Free energy of the Ising model with couplings of both signs on the hexagonal diamond lattice with two types of bond

The infinite hexagonal diamond lattice has sites A, B, C and D in each cell (x,y,z). With a bare letter meaning cell 0, the bonds of type 1 are the translates of A–B, A–B(−1,0,0), A–B(0,−1,0), C–D, C–D(1,0,0) and C–D(0,1,0); those of type 2 are the translates of A–D(0,0,−1) and B–C. Each site has a spin + or −, and δᵢⱼ is 1 for equal spins and 0 otherwise. The Boltzmann weight has a factor 2^δᵢⱼ for each bond of type 1 and (7/8)^δᵢⱼ for each bond of type 2. Up to a shift of the energy's zero, that is H = −ΣJσᵢσⱼ with βJ₁ = 0.347 and βJ₂ = −0.067. Z sums these weights on a box of N sites with free boundaries. Bound p = lim (ln Z)/N, which is −βf per site.

Bounds are rounded outwards (lower ones down, upper ones up), and the gaps between them come from the printed numbers.

Give the states +, − independent probabilities (3/4, 1/4) on A and B; (1/4, 3/4) on C and D. By Gibbs–Bogoliubov, p is at least any state's entropy plus its mean log weight, here 0.56234 + (15/16) ln 2 + (3/16) ln(7/8), so p ≥ 1.1871.

Order the sites by z, then y, then x, then letter, and write the weight as a product of one factor W per site, which depends on that site and on a few earlier ones, its shield. Summing over the last site turns its W into a number R(shield), and so on backwards, so each site multiplies Z by between min R and max R. Moving a positive factor from some sites in one W to their translates in another leaves p unchanged, and can make R more even. Each site is numbered 0, and its shield 1, 2, … is the first k of its list, but always includes those before the semicolon, with which it interacts.
A: B(−1,0,0), B(0,−1,0), D(0,0,−1); B(1,−1,0), D(0,1,−1), D(1,0,−1), C(−1,0,0), C(1,−1,0), B(2,−1,0), C(0,−1,0)
B: A; B(1,−1,0), D(0,1,−1), D(1,0,−1), C(−1,0,0), C(1,−1,0), B(−1,0,0), B(2,−1,0), C(0,−1,0), D(1,1,−1)
C: B; C(−1,0,0), C(1,−1,0), C(0,−1,0), C(2,−1,0), B(−1,0,0), B(2,−1,0), C(3,−1,0), C(−2,0,0), B(1,−1,0)
D: C, C(−1,0,0), C(0,−1,0); D(−1,0,0), D(1,−1,0), D(0,−1,0), C(1,−1,0), D(2,−1,0), D(−1,−1,0), D(1,−2,0)
Shield states are listed up to reversing all spins.

With nothing moved, only the sites that interact with site 0 matter.
A: W = 2^(δ₀₁ + δ₀₂) · (7/8)^δ₀₃, so R(+++) = 7/2 + 1 = 9/2, R(++−) = 4 + 7/8 = 39/8, R(+−+) = R(+−−) = 7/4 + 2 = 15/4.
B: W = 2^δ₀₁, and R = 2 + 1 = 3 always.
C: W = (7/8)^δ₀₁, and R = 7/8 + 1 = 15/8 always.
D: W = 2^(δ₀₁ + δ₀₂ + δ₀₃), so R(+++) = 8 + 1 = 9, R(++−) = R(+−+) = R(+−−) = 4 + 2 = 6.
Hence 15/4 × 3 × 15/8 × 6 ≤ e^(4p) ≤ 39/8 × 3 × 15/8 × 9, and 1.210 ≤ p ≤ 1.378.

At k = 2, move factors from 1,2 of A to 0,2 of B.
A: W = 2^(δ₀₁ + δ₀₂) · (7/8)^δ₀₃ · (4/5)^δ₁₂, so R(+++) = 14/5 + 4/5 = 18/5, R(++−) = 16/5 + 7/10 = 39/10, R(+−+) = R(+−−) = 7/4 + 2 = 15/4.
B: W = 2^δ₀₁ · (5/4)^δ₀₂, so R(++) = 5/2 + 1 = 7/2, R(+−) = 2 + 5/4 = 13/4.
C: W = (7/8)^δ₀₁, and R = 7/8 + 1 = 15/8 always.
D: W = 2^(δ₀₁ + δ₀₂ + δ₀₃), so R(+++) = 8 + 1 = 9, R(++−) = R(+−+) = R(+−−) = 4 + 2 = 6.
Hence 18/5 × 13/4 × 15/8 × 6 ≤ e^(4p) ≤ 39/10 × 7/2 × 15/8 × 9, and 1.219 ≤ p ≤ 1.360.

At k = 3, move factors from 1,2 of A to 0,2 of B; 1,2 of D to 0,2 of C and 2,3 of D to 0,3 of C.
A: W = 2^(δ₀₁ + δ₀₂) · (7/8)^δ₀₃ · (5/6)^δ₁₂, so R(+++) = R(+−+) = R(+−−) = 35/12 + 5/6 = 15/4, R(++−) = 10/3 + 35/48 = 65/16.
B: W = 2^δ₀₁ · (6/5)^δ₀₂, so R(+++) = R(++−) = 12/5 + 1 = 17/5, R(+−+) = R(+−−) = 2 + 6/5 = 16/5.
C: W = (7/8)^δ₀₁ · (5/4)^(δ₀₂ + δ₀₃), so R(+++) = 175/128 + 1 = 303/128, R(++−) = R(+−+) = 35/32 + 5/4 = 75/32, R(+−−) = 7/8 + 25/16 = 39/16.
D: W = 2^(δ₀₁ + δ₀₂ + δ₀₃) · (4/5)^(δ₁₂ + δ₂₃), so R(+++) = 128/25 + 16/25 = 144/25, R(++−) = R(+−−) = 16/5 + 8/5 = 24/5, R(+−+) = 4 + 2 = 6.
Hence 15/4 × 16/5 × 75/32 × 24/5 ≤ e^(4p) ≤ 65/16 × 17/5 × 39/16 × 6, and 1.226 ≤ p ≤ 1.328.

At k = 4, move factors from 1,2 of A to 0,2 of B; 2,3 of A to 0,3 of B; 1,2 of B to 0,4 of A; 2,4 of C to 0,3 of C; 3,4 of C to 0,2 of C; 1,2 of D to 0,2 of C; 1,3 of D to 0,4 of C and 2,3 of D to 0,3 of C.
A: W = 2^(δ₀₁ + δ₀₂) · (7/8)^δ₀₃ · (4/5)^δ₁₂ · (17/16)^δ₂₃ · (15/14)^δ₀₄, so R(++++) = 323/80, R(+++−) = 136/35, R(++−+) = 289/70, R(++−−) = 79/20, R(+−++) = 15/8 + 2 = 31/8, R(+−+−) = 109/28, R(+−−+) = 255/112 + 119/64 = 1853/448, R(+−−−) = 527/128.
B: W = 2^δ₀₁ · (5/4)^δ₀₂ · (16/17)^δ₀₃ · (14/15)^δ₁₂, so R(++++) = R(+++−) = 112/51 + 14/15 = 266/85, R(++−+) = R(++−−) = 7/3 + 224/255 = 273/85, R(+−++) = R(+−+−) = 32/17 + 5/4 = 213/68, R(+−−+) = R(+−−−) = 2 + 20/17 = 54/17.
C: W = (7/8)^δ₀₁ · (32/31)^(δ₀₂ + δ₀₃ − δ₂₄ − δ₃₄) · (11/9)^(δ₀₂ + δ₀₃ + δ₀₄), so R(++++) = 1.598 + 0.938 = 2.536, R(+++−) = 1.393 + 1.222 = 2.615, R(++−+) = R(+−++) = 1.307 + 1.222 = 2.529, R(++−−) = R(+−+−) = 1.069 + 1.494 = 2.563, R(+−−+) = 1.069 + 1.592 = 2.661, R(+−−−) = 0.821 + 1.826 = 2.647.
D: W = 2^(δ₀₁ + δ₀₂ + δ₀₃) · (9/11)^(δ₁₂ + δ₁₃ + δ₂₃), so R(++++) = R(+++−) = 4.3817 + 0.5477 ≈ 4.929, and otherwise R = 4.909.
Hence, rounding outwards, 31/8 × 266/85 × 2.529 × 4.909 ≤ e^(4p) ≤ 1853/448 × 273/85 × 2.662 × 4.930, and 1.253 ≤ p ≤ 1.291.

Next, arbitrary moved factors are optimized for each side separately, the lower one by a local search. The upper bound is then the Markov entropy decomposition, which replaces the entropy per site by that of a site given its shield. Gaps are relative to Δ = p − 1.1796, the gain over uniformly random states, which is 0.0906 at the midpoint of the best bounds.
k | shield states | p ≥ | p ≤ | gap/Δ | time
1 | 10 | 1.216 | 1.378 | 179% | 0.2 s
2 | 12 | 1.229 | 1.315 | 95% | 0.2 s
3 | 16 | 1.237 | 1.315 | 86% | 0.2 s
4 | 32 | 1.259 | 1.285 | 29% | 0.2 s
6 | 128 | 1.263 | 1.279 | 18% | 0.5 s
8 | 512 | 1.2659 | 1.2754 | 10% | 1 s
10 | 2,048 | 1.2678 | 1.2726 | 5.3% | 6 s

The Bethe approximation, 1.2691, is not excluded by the bounds. At k = 8, the upper bound is 1.378 with nothing moved, no better with one-site factors and 1.2754 with pairs, as with all factors.

The local distribution that attains the k = 10 upper bound has, uncertified, ⟨δᵢⱼ⟩ = 0.680 on type 1 and ⟨δᵢⱼ⟩ = 0.427 on type 2, against 0.625 and 0.375 in the product state. With the weight (7/8)^(δᵢⱼ) changed to w^(δᵢⱼ), w = 7/10 gives p ≤ 1.2289 and w = 35/32 gives p ≤ 1.3269. As p is convex in ln w, with slope (1/2)⟨δᵢⱼ⟩ on type 2, chords to p ≥ 1.2678 prove 0.34 ≤ ⟨δᵢⱼ⟩ ≤ 0.53, averaged over bonds of type 2.